Ground-state bootstrap of coupled anharmonic modes

On the whole of ℝ², with ħ = 1, H = ½(p_x² + p_y²) + V and
  V = 0.1x⁴ + 0.5y² + 0.25y⁴ − 0.1xy³.
Bound the ground energy E₀ on both sides.

Bounds, including derived ones, are rounded outwards (lower ones down, upper ones up). Widths and growth factors come from the printed numbers, and keep two significant digits.

The ground state is invariant under (x, y) → (−x, −y). The partial derivatives of V are
  V_x = 0.4x³ − 0.1y³
  V_y = −0.3xy² + y³ + y
Stationarity, ⟨[H, O]⟩ = 0, gives
  O = xp_x: ⟨p_x²⟩ = 0.4⟨x⁴⟩ − 0.1⟨xy³⟩
  O = yp_y: ⟨p_y²⟩ = −0.3⟨xy³⟩ + ⟨y⁴⟩ + ⟨y²⟩
  O = xp_y − yp_x: −0.4⟨x³y⟩ − 0.3⟨x²y²⟩ + ⟨xy³⟩ + 0.1⟨y⁴⟩ + ⟨xy⟩ = 0
So E₀ = ⟨ε⟩, with ε = 0.3x⁴ − 0.3xy³ + 0.75y⁴ + y².

Every state has ⟨O†O⟩ ≥ 0, and the ground state also has ⟨O†[H, O]⟩ ≥ 0, as O cannot lower its energy. For O = ∂_x + W, with a polynomial W, these are ⟨P⟩ ≥ 0 and ⟨N⟩ ≥ 0, where
  P = xV_x + W² − W_x, N = ½V_xx − 2WV_x + 0.5|∇W|², and likewise in the other variables.

From below:
  O = ∂_x + 0.6x: P₁ = 0.4x⁴ − 0.1xy³ + 0.36x² − 0.6
  O = ∂_y + 1.2y: P₂ = −0.3xy³ + y⁴ + 2.44y² − 1.2
  ε − 0.5P₁ − 0.5P₂ = 0.1x⁴ − 0.1xy³ + 0.25y⁴ − 0.18x² − 0.22y² + 0.9
This equals 0.724 + vᵀGv, where the positive pivots of G's Gaussian elimination show that it is a sum of squares:
  v = (y², xy, x², 1), G = [0.25, −0.05, −0.02, −0.11; −0.05, 0.04, 0, 0; −0.02, 0, 0.1, −0.09; −0.11, 0, −0.09, 0.176], pivots ≈ 0.25, 0.030, 0.098, 0.0057
Hence E₀ ≥ 0.724.

From above:
  O = ∂_x + 1.2x: N₃ = −0.96x⁴ + 0.24xy³ + 0.6x² + 0.72
  O = ∂_y + 1.6y: N₄ = 0.96xy³ − 3.2y⁴ − 0.3xy − 1.7y² + 1.78
  −ε − 0.43N₃ − 0.35N₄ = 0.1128x⁴ − 0.1392xy³ + 0.37y⁴ − 0.258x² + 0.105xy − 0.405y² − 0.9326
This equals −1.23 + vᵀGv:
  v = (y², xy, x², 1), G = [0.37, −0.0696, −0.015, −0.2025; −0.0696, 0.03, 0, 0.0525; −0.015, 0, 0.1128, −0.129; −0.2025, 0.0525, −0.129, 0.2974], pivots ≈ 0.37, 0.017, 0.11, 0.012
Hence E₀ ≤ 1.23.

Give weight 1 to x and y and weight 2 to each momentum. Both conditions, for all O up to a total weight, and stationarity, for products of two such O, form a semidefinite program in the moments. Its least and greatest ⟨H⟩ bound E₀, and its duals are checked exactly. The width between the bounds is relative to the zero-point energy, E₀ − min V ≈ 0.930.

constraints | free moments | lower | upper | width | seconds
⟨V⟩ with position moments only | 8 | −0.0001 | none | — | 0.02
weight 2, without ⟨O†[H, O]⟩ ≥ 0 | 7 | 0.767 | none | — | 0.02
weight 2 (8 operators) | 7 | 0.767 | 1.197 | 0.46 | 0.04
weight 3 (16 operators) | 15 | 0.9285 | 0.946 | 0.019 | 0.07
weight 4 (30 operators) | 24 | 0.9297787 | 0.93003 | 2.7×10⁻⁴ | 0.2
weight 5 (50 operators) | 39 | 0.929783981 | 0.92978430 | 3.4×10⁻⁷ | 0.5
weight 6 (80 operators) | 55 | 0.929783991 | 0.929783995 | 4.3×10⁻⁹ | 2

Trial states give E₀ ≤ 0.9310 (Hartree product) and E₀ ≤ 0.929783992 (44 oscillator states a variable). The bootstrap's upper bound passes the first at weight 4.

With constraints left out at weight 4, each bound's distance from the opposite end of the best interval, [0.929783991, 0.929783992], grows by the factor in brackets:

restriction | lower | upper
momenta appear in no product | 0.9263 (×660) | 1.195 (×1100)
no product of two momenta | 0.929739 (×8.5) | 0.93003 (×1.0)
no O above weight 2 mixes variables | 0.92946 (×61) | 0.9316 (×7.4)
⟨O†[H, O]⟩ ≥ 0 only to weight 3, stationarity kept | 0.9285 (×240) | 0.946 (×66)
⟨O†O⟩ only to weight 3 | 0.9285 (×240) | 0.9345 (×19)

The same constraints bound other means. The further columns are uncertified.

mean of | certified at weight 4 | a loose optimum at weight 2, without ⟨O†[H, O]⟩ ≥ 0 | Hartree product state
x² | [0.6191, 0.6210] | 0.8630 | 0.62
y² | [0.35629, 0.35649] | 0.42 | 0.35
xy | [0.01970, 0.01988] | 0.017 | 0 within 10⁻⁴
x⁴ | [1.03878, 1.03944] | 0.7449 | 1.03
p_x² | [0.41310, 0.41338] | 0.29 | 0.41

The loose optimum has ⟨x⁴⟩/⟨x²⟩² = 1.00, as if |x| took a single value, while the true ratio is in [2.693, 2.712]. The covariance of x and y is in [0.01970, 0.01988], so they are correlated. O = x + 0.07y − 0.04x³ has zero mean, ⟨O[H, O]⟩ ≤ 0.4357 and ⟨O²⟩ ≥ 0.5445, so E₁ − E₀ ≤ 0.801 (diagonalization gives 0.797).